A lower bound worked in full for HNP with N–H at 1.5 Å, (3e, 3o)

The model geometry is Cs, with these bond lengths in Å: P–N 1.55; N–H 1.02. Angle: H–N–P 125°. From there N–H is set to 1.5 Å, the pieces moving rigidly. H is the Coulomb Hamiltonian of 3 electrons in the 3 natural orbitals of a ²A′ CASSCF/cc-pVDZ solution, with 10 inner orbitals (8 a′, 2 a″) kept full.

Orbitals (Cs labels; main atomic weights):
1 (a′): σ(N–H); N 2p 52%, H 1s 32%
2 (a′): mixed; P 3p 71%, H 1s 20%
3 (a′): σ*(N–H); H 1s 45%, N 2p 40%

With E_pq = Σ_σ a†_pσ a_qσ, and leaving out the constant energy of the nuclei and inner orbitals, H = Σ h_pq E_pq + ½ Σ (pq|rs)(E_pq E_rs − δ_qr E_ps). The integrals below, rounded to whole millihartrees (mEh), define this finite model, whose lower bounds say nothing about the continuum. Those not related to them by permutation symmetry are zero.
h₁₁ = −1304, h₂₂ = −864, h₃₃ = −887, h₁₂ = −32, h₁₃ = −107, h₂₃ = 57
(11|11) = 492, (22|22) = 347, (33|33) = 527, (11|22) = 312, (11|33) = 493, (22|33) = 311
(12|12) = 58, (13|13) = 147, (23|23) = 68
(11|12) = 55, (11|13) = 68, (11|23) = −51, (12|13) = −30, (12|22) = −24, (12|23) = −57, (12|33) = 70, (13|22) = 4, (13|23) = 48, (13|33) = 55, (22|23) = 22, (23|33) = −69

Enclose its lowest doublet energy E by a trial state and a certificate short enough to check.

Energy bounds are rounded outwards (lower ones down, upper ones up), and floors on eigenvalues and the certificate's constant are rounded down. Gaps come from the printed energies.

The determinant Φ with occupations |210⟩ has E₀ = 2h₁₁ + h₂₂ + (11|11) + 2(11|22) − (12|12) = −2414. These orthogonal functions have its spin:
E₃₁²Φ/2, with coupling to Φ (13|13) = 147, lies −2h₁₁ + 2h₃₃ − (11|11) + (33|33) − 2(11|22) + 2(22|33) + (12|12) − (23|23) = 857 above it
E₃₂E₂₁Φ, with squared norm 2 and coupling to Φ h₁₃ + (11|13) + (12|23) + (13|22) = −92
E₃₁E₃₂Φ, with coupling to Φ (13|23) = 48
E₂₁E₃₁Φ, with coupling to Φ (12|13) = −30
On Φ and these, H − E₀ has the lower triangle [0; 147, 857; −92, 66, 881; 48, −60, −96, 702; −30, 10, 82, 57, 700]. The coefficients 1, −0.18, 0.1, −0.07, 0.04 give E ≤ −2414 − 41.6546/1.0589 ≤ −2453.33. Full CI, which is numerically exact, gives E ≤ −2457.227, so the correlation energy E₀ − E is 43.227 mEh.

On 3 electrons, H is a sum over pairs of K = (h + h′)/2 + v, where h and h′ act on the pair's two electrons and v is their repulsion. A doublet has on average 1.5 singlet and 1.5 triplet pairs. Each costs at least K's lowest eigenvalue for its spin (the D condition). The normalized pair 11 has 2×(−1304)/2 + 492 = −812.0, and 12 has (−1304 − 864)/2 + 312 ± 58. Here are K's blocks, as rounded lower triangles, each with a floor on its eigenvalues that was proved by exact elimination.
Singlet 11, 12, 13, 22, 23, 33: [−812.0; 55.2, −714.0; 20.5, −52.5, −455.5; 58.0, −56.6, −80.6, −517.0; −42.4, −106.5, 102.0, 71.4, −496.5; 147.0, 67.9, 2.1, 68.0, −57.3, −360.0] ≥ −878.8
Triplet 12, 13, 23: [−830.0; 7.5, −749.5; −7.5, 6.0, −632.5] ≥ −831.1
So E ≥ −1.5×878.8 − 1.5×831.1 ≥ −2564.9, a gap of 249% of the correlation energy.

Holes give the Q condition. The full shell has the Fock elements F₁₁ = −1304 + 492 + 2×312 − 58 + 2×493 − 147 = 593, F₂₂ = −864 + 347 + 2×312 − 58 + 2×311 − 68 = 603, F₃₃ = −887 + 527 + 2×493 − 147 + 2×311 − 68 = 1033, F₁₂ = 91, F₁₃ = 81 and F₂₃ = −62, and the energy tr(h + F) = −826. Its 3 holes have −F for h and the same repulsion, and form 1.5 singlet and 1.5 triplet pairs.
Singlet 11, 12, 13, 22, 23, 33: [−101.0; 13.4, −228.0; 38.9, −50.0, −173.0; 58.0, −98.3, −80.6, −256.0; −42.4, −93.5, 72.5, 75.0, −439.0; 147.0, 67.9, 20.5, 68.0, −53.7, −506.0] ≥ −599.1
Triplet 12, 13, 23: [−344.0; 10.0, −467.0; −20.5, −23.5, −575.0] ≥ −581.3
So E ≥ −826 − 1.5×599.1 − 1.5×581.3 = −2596.6, a gap of 322%.

Subtracting squares first does better. Let γ_pq = ⟨E_pq⟩ and Γ_pq,rs = Σ_στ ⟨a†_pσ a†_qτ a_sτ a_rσ⟩ = Γ_qp,sr = Γ_rs,pq in a real state, so that ⟨H⟩ = Σ h_pq γ_pq + ½ Σ (pr|qs) Γ_pq,rs. ‖B‖² is ⟨B†B⟩ summed over any spin components, P†_pq = a†_p↑a†_q↓ + a†_q↑a†_p↓ (one term if p = q), and σ_pq = a†_p σ a_q with Pauli's matrices.
s₁ = ‖P†₁₁ + 0.94P†₁₂ − 0.27P†₂₃ + 0.25P†₃₃‖² = 2.9755 − 1.8836γ₁₁ − 0.9565γ₂₂ − 0.1354γ₃₃ − 1.88γ₁₂ + 0.5076γ₁₃ + 0.135γ₂₃ + 0.5Γ₁₁,₁₁ + 0.8836Γ₁₂,₁₂ + 0.8836Γ₁₂,₂₁ + 0.0729Γ₂₃,₂₃ + 0.0729Γ₂₃,₃₂ + 0.03125Γ₃₃,₃₃ + 1.88Γ₁₁,₁₂ − 0.54Γ₁₁,₂₃ + 0.25Γ₁₁,₃₃ − 0.5076Γ₁₂,₂₃ − 0.5076Γ₁₂,₃₂ + 0.47Γ₁₂,₃₃ − 0.135Γ₂₃,₃₃
s₂ = ‖P†₁₃ + 0.16P†₁₁ − 0.13P†₁₂‖² = 2.0594 − 1.0425γ₁₁ − 0.0169γ₂₂ − γ₃₃ + 0.0416γ₁₂ − 0.32γ₁₃ + 0.26γ₂₃ + 0.0128Γ₁₁,₁₁ + 0.0169Γ₁₂,₁₂ + 0.0169Γ₁₂,₂₁ + Γ₁₃,₁₃ + Γ₁₃,₃₁ − 0.0416Γ₁₁,₁₂ + 0.32Γ₁₁,₁₃ − 0.26Γ₁₂,₁₃ − 0.26Γ₁₂,₃₁
s₃ = ‖P†₂₂ + 0.56P†₁₁ − 0.22P†₁₂ + 0.1P†₃₃‖² = 1.4204 − 0.362γ₁₁ − 1.0484γ₂₂ − 0.01γ₃₃ + 0.6864γ₁₂ + 0.1568Γ₁₁,₁₁ + 0.0484Γ₁₂,₁₂ + 0.0484Γ₁₂,₂₁ + 0.5Γ₂₂,₂₂ + 0.005Γ₃₃,₃₃ − 0.2464Γ₁₁,₁₂ + 0.56Γ₁₁,₂₂ + 0.056Γ₁₁,₃₃ − 0.44Γ₁₂,₂₂ − 0.044Γ₁₂,₃₃ + 0.1Γ₂₂,₃₃
s₄ = ‖σ₁₃ − 0.19σ₃₁ + 0.13σ₂₂ − 0.06σ₃₂‖² = 0.1083γ₁₁ + 0.0615γ₂₂ + 3γ₃₃ + 0.0684γ₁₂ − 2.0722Γ₁₃,₁₃ − 1.0361Γ₁₃,₃₁ − 0.0507Γ₂₂,₂₂ − 0.0072Γ₂₃,₂₃ − 0.0036Γ₂₃,₃₂ + 1.14Γ₁₁,₃₃ − 0.4212Γ₁₂,₂₃ − 0.2106Γ₁₂,₃₂ + 0.36Γ₁₂,₃₃ − 0.0456Γ₁₃,₂₃ − 0.0228Γ₁₃,₃₂ + 0.0468Γ₂₂,₂₃

In ⟨H⟩ − 62.8s₁ − 119.1s₂ − 83.5s₃ − 77.9s₄, these coefficients change:
constant: −2.9755×62.8 − 2.0594×119.1 − 1.4204×83.5 ≥ −550.74
γ₁₁: −1304 + 1.8836×62.8 + 1.0425×119.1 + 0.362×83.5 − 0.1083×77.9 ≈ −1039.76
γ₂₂: −864 + 0.9565×62.8 + 0.0169×119.1 + 1.0484×83.5 − 0.0615×77.9 ≈ −719.17
γ₃₃: −887 + 0.1354×62.8 + 119.1 + 0.01×83.5 − 3×77.9 ≈ −992.26
γ₁₂: −64 + 1.88×62.8 − 0.0416×119.1 − 0.6864×83.5 − 0.0684×77.9 ≈ −13.53
γ₁₃: −214 − 0.5076×62.8 + 0.32×119.1 ≈ −207.77
γ₂₃: 114 − 0.135×62.8 − 0.26×119.1 ≈ 74.56
Γ₁₁,₁₁: 246 − 0.5×62.8 − 0.0128×119.1 − 0.1568×83.5 ≈ 199.98
Γ₁₂,₁₂: 312 − 0.8836×62.8 − 0.0169×119.1 − 0.0484×83.5 ≈ 250.46
Γ₁₂,₂₁: 58 − 0.8836×62.8 − 0.0169×119.1 − 0.0484×83.5 ≈ −3.54
Γ₁₃,₁₃: 493 − 119.1 + 2.0722×77.9 ≈ 535.32
Γ₁₃,₃₁: 147 − 119.1 + 1.0361×77.9 ≈ 108.61
Γ₂₂,₂₂: 173.5 − 0.5×83.5 + 0.0507×77.9 ≈ 135.7
Γ₂₃,₂₃: 311 − 0.0729×62.8 + 0.0072×77.9 ≈ 306.98
Γ₂₃,₃₂: 68 − 0.0729×62.8 + 0.0036×77.9 ≈ 63.7
Γ₃₃,₃₃: 263.5 − 0.03125×62.8 − 0.005×83.5 = 261.12
Γ₁₁,₁₂: 110 − 1.88×62.8 + 0.0416×119.1 + 0.2464×83.5 ≈ 17.46
Γ₁₁,₁₃: 136 − 0.32×119.1 ≈ 97.89
Γ₁₁,₂₂: 58 − 0.56×83.5 = 11.24
Γ₁₁,₂₃: −60 + 0.54×62.8 ≈ −26.09
Γ₁₁,₃₃: 147 − 0.25×62.8 − 0.056×83.5 − 1.14×77.9 ≈ 37.82
Γ₁₂,₁₃: −102 + 0.26×119.1 ≈ −71.03
Γ₁₂,₂₂: −48 + 0.44×83.5 = −11.26
Γ₁₂,₂₃: −114 + 0.5076×62.8 + 0.4212×77.9 ≈ −49.31
Γ₁₂,₃₁: −60 + 0.26×119.1 ≈ −29.03
Γ₁₂,₃₂: 8 + 0.5076×62.8 + 0.2106×77.9 ≈ 56.28
Γ₁₂,₃₃: 96 − 0.47×62.8 + 0.044×83.5 − 0.36×77.9 ≈ 42.11
Γ₁₃,₂₃: 140 + 0.0456×77.9 ≈ 143.55
Γ₁₃,₃₂: 96 + 0.0228×77.9 ≈ 97.78
Γ₂₂,₂₃: 44 − 0.0468×77.9 ≈ 40.35
Γ₂₂,₃₃: 68 − 0.1×83.5 = 59.65
Γ₂₃,₃₃: −138 + 0.135×62.8 ≈ −129.52
Sharing each, unrounded, among its equal moments gives new integrals, and a new K.
Singlet 11, 12, 13, 22, 23, 33: [−639.79; 7.56, −632.55; −4.24, −31.40, −372.07; 11.24, −12.75, −80.61, −447.77; −18.45, −48.46, 117.28, 54.89, −485.03; 37.82, 29.78, 4.33, 59.65, −65.23, −470.02] ≥ −648.00
Triplet 12, 13, 23: [−625.46; −2.36, −589.30; −0.86, 19.50, −612.43] ≥ −625.68
So E ≥ −550.74 − 1.5×648.00 − 1.5×625.68 = −2461.26, a gap of 9.3%, and with the short trial state −2461.26 ≤ E ≤ −2453.33.

What each square buys, with the weights optimized afresh each time:
square | E ≥ with those up to it | E ≥ with all but it
s₁ | −2494.7 | −2520.5
s₂ | −2480.7 | −2483.1
s₃ | −2474.1 | −2475.0
s₄ | −2461.3 | −2474.1

A semidefinite program over all squares of aa, a†a† and a†a (DQG) certifies −2459.025 (a gap of 4.2%, in 0.01 s). Adding T1 and T2′, the sums of two squares of cubic operators whose three-electron terms cancel, gives −2457.228 (exact but for rounding).